Weighted Anderson clusters for a spin-½ Heisenberg strip with four sites, three squares and one pendant spin per cell

Each cell n ∈ ℤ has spins aₙ, bₙ, cₙ and dₙ of length ½ (ħ = 1), and

H = Σₙ [aₙ·bₙ + aₙ·cₙ + dₙ·aₙ₊₁ + 1.5 (cₙ·dₙ + cₙ·cₙ₊₁ + dₙ·dₙ₊₁)].

Bound the ground-state energy per cell, e, by sharing each coupling among its copies in a finite cluster, equally and then optimally.

Gaps and percentage ranges come from the printed, rounded bounds, and the ranges are rounded outwards (lower ends down, upper ends up).

If the translates of K add up to H, then e is at least K's lowest level. All bounds are verified and rounded outwards. On the consecutive sites c₁, d₁, a₂, b₂, c₂, d₂ (written c₁…d₂), equal shares give

K = a₂·b₂ + a₂·c₂ + d₁·a₂ + (3/4) (c₁·d₁ + c₂·d₂) + (3/2) (c₁·c₂ + d₁·d₂).

The sectors of K begin at −3.4052 for total spin 0 (5 multiplets), −2.727 for 1 (9), −0.925 for 2 (5) and 1.875 for 3 (1). So e ≥ −3.406.

On c₁…c₃, equal shares give

K = (1/2) (a₂·b₂ + a₃·b₃ + a₂·c₂ + a₃·c₃ + d₁·a₂ + d₂·a₃) + (3/4) (c₁·d₁ + c₂·d₂ + c₁·c₂ + c₂·c₃) + (3/2) d₁·d₂.

The sectors of K begin at −3.090 for total spin ½ (42 multiplets), −2.714 for 3/2 (48), −1.937 for 5/2 (27), −0.498 for 7/2 (8) and 1.875 for 9/2 (1). So e ≥ −3.090.

The lowest multiplet has ⟨a₂·b₂⟩ = −0.66 and ⟨a₃·b₃⟩ = −0.50; ⟨a₂·c₂⟩ = −0.21 and ⟨a₃·c₃⟩ = −0.42; ⟨d₁·a₂⟩ = −0.182 and ⟨d₂·a₃⟩ = −0.208; ⟨c₁·d₁⟩ = −0.36 and ⟨c₂·d₂⟩ = −0.31; ⟨c₁·c₂⟩ = −0.47 and ⟨c₂·c₃⟩ = −0.37. To first order, moving part of a positive coupling to a copy with a higher mean raises the level, though the joint optimum need not follow this for every copy. Optimizing and rounding gives

K = 0.4 a₂·b₂ + 0.6 a₃·b₃ + 0.7 a₂·c₂ + 0.3 a₃·c₃ + 0.4 d₁·a₂ + 0.6 d₂·a₃ + 0.4 c₁·d₁ + 1.1 c₂·d₂ + 0.7 c₁·c₂ + 0.8 c₂·c₃ + 1.5 d₁·d₂.

The sectors of K begin at −3.056 for total spin ½, −2.783 for 3/2, −2.037 for 5/2, −0.690 for 7/2 and 1.875 for 9/2. So e ≥ −3.056. This cluster's −3.055 in the table below uses the shares before rounding.

Matrix-product states of bond dimension χ give e ≤ −2.359 (χ = 2), −2.580 (χ = 4), −2.693 (χ = 8), −2.706 (χ = 16) and −2.712 (χ = 32 to 48). For 12 of the 27 clusters tried, picked by their results, the table has the lower bound with equal shares, that level's total spin, and the bound with optimized shares. A gap is the distance to −2.712 as a fraction of |e| ≈ 2.712.

cluster | spins | states | equal shares | total spin | gap | optimized | gap | time
c₁…d₂ | 6 | 64 | −3.406 | 0 | 26% | −3.406 | 26% | 0.01 s
c₁…a₃ | 7 | 128 | −3.352 | ½ | 24% | −3.349 | 23% | 0.02 s
d₁…c₃ | 8 | 256 | −3.345 | 0 | 23% | −3.341 | 23% | 0.06 s
c₁…c₃ | 9 | 512 | −3.090 | ½ | 14% | −3.055 | 13% | 0.08 s
a₁…b₃ | 10 | 1024 | −3.320 | 0 | 22% | −3.308 | 22% | 0.09 s
b₁…c₃ | 10 | 1024 | −3.090 | degenerate | 14% | −3.055 | 13% | 0.09 s
c₁…d₃ | 10 | 1024 | −2.998 | 0 | 11% | −2.895 | 6.7% | 0.2 s
d₁…a₄ | 10 | 1024 | −3.137 | 0 | 16% | −3.055 | 13% | 0.1 s
c₁…a₄ | 11 | 2048 | −2.975 | ½ | 9.7% | −2.880 | 6.2% | 0.3 s
d₁…c₄ | 12 | 4096 | −2.896 | 1 | 6.8% | −2.854 | 5.2% | 0.5 s
c₁…c₄ | 13 | 8192 | −2.910 | ½ | 7.3% | −2.833 | 4.5% | 0.8 s
c₁…d₄ | 14 | 16384 | −2.913 | 0 | 7.4% | −2.811 | 3.7% | 8 s

So −2.811 ≤ e ≤ −2.712. The lower bound comes from the row c₁…d₄, by a separate certificate that is not printed. Optimized, c₁…d₃ already beats the −2.896 of twelve spins with equal shares. The cluster a₁…b₃, which cuts d₀·a₁, c₀·c₁, d₀·d₁ on the left and a₃·c₃, c₂·c₃, d₂·d₃ on the right, leaves an optimized gap of 0.596, which is 3.3 times the 0.183 of c₁…d₃, which cuts a₁·c₁, c₀·c₁, d₀·d₁ on the left and d₃·a₄, c₃·c₄, d₃·d₄ on the right. On c₁…a₄ optimizing gains 0.095. With the rest kept equal, reweighting aₙ·bₙ, aₙ·cₙ and dₙ·aₙ₊₁ alone recovers 11% of the unrounded gain; cₙ·dₙ, cₙ·cₙ₊₁ and dₙ·dₙ₊₁ alone, 55% (separate gains need not add up).

On c₁…d₄, the rounded shares below, listed from left to right, prove e ≥ −2.812. This cluster's −2.811 in the table above uses the shares before rounding. At the optimum, some state of the lowest level gives all copies of a term one mean. The means are uncertified.

term | copies' means at equal shares | new shares | common mean at the optimum | trial state
aₙ·bₙ | −0.63, −0.63, −0.63 | 0.22, 0.56, 0.22 | −0.610 | −0.625
aₙ·cₙ | −0.24, −0.24, −0.27 | 0.39, 0.52, 0.09 | −0.255 | −0.240
dₙ·aₙ₊₁ | −0.27, −0.24, −0.24 | 0.09, 0.51, 0.4 | −0.255 | −0.240
cₙ·dₙ | −0.43, −0.33, −0.33, −0.43 | 0.01, 0.74, 0.74, 0.01 | −0.373 | −0.403
cₙ·cₙ₊₁ | −0.47, −0.31, −0.44 | 0.36, 0.77, 0.37 | −0.377 | −0.334
dₙ·dₙ₊₁ | −0.44, −0.31, −0.47 | 0.37, 0.77, 0.36 | −0.377 | −0.334

The classical energy is −1.875, so fluctuations deepen it by 44.6 to 50.0%. Linear spin-wave theory gives −2.6000, above [−2.811, −2.712].

With coupling J on cₙ·dₙ, cₙ·cₙ₊₁ and dₙ·dₙ₊₁, the cluster c₁…c₃ has these rounded best shares. The upper bounds use χ ≤ 16.

J | equal-share bound | shares of aₙ·bₙ | aₙ·cₙ | dₙ·aₙ₊₁ | cₙ·dₙ | cₙ·cₙ₊₁ | e ≥ | e ≤
0.375 | −1.653 | 0.3, 0.7 | 0.42, 0.58 | 0.32, 0.68 | 0.12, 0.255 | 0.16, 0.215 | −1.646 | −1.567
0.75 | −2.112 | 0.35, 0.65 | 0.55, 0.45 | 0.35, 0.65 | 0.2, 0.55 | 0.35, 0.4 | −2.095 | −1.928
2.25 | −4.101 | 0.5, 0.5 | 0.75, 0.25 | 0.25, 0.75 | 0.5, 1.75 | 1, 1.25 | −4.055 | −3.521
3 | −5.125 | 0.5, 0.5 | 0.8, 0.2 | 0.4, 0.6 | 0.8, 2.2 | 1.4, 1.6 | −5.063 | −4.354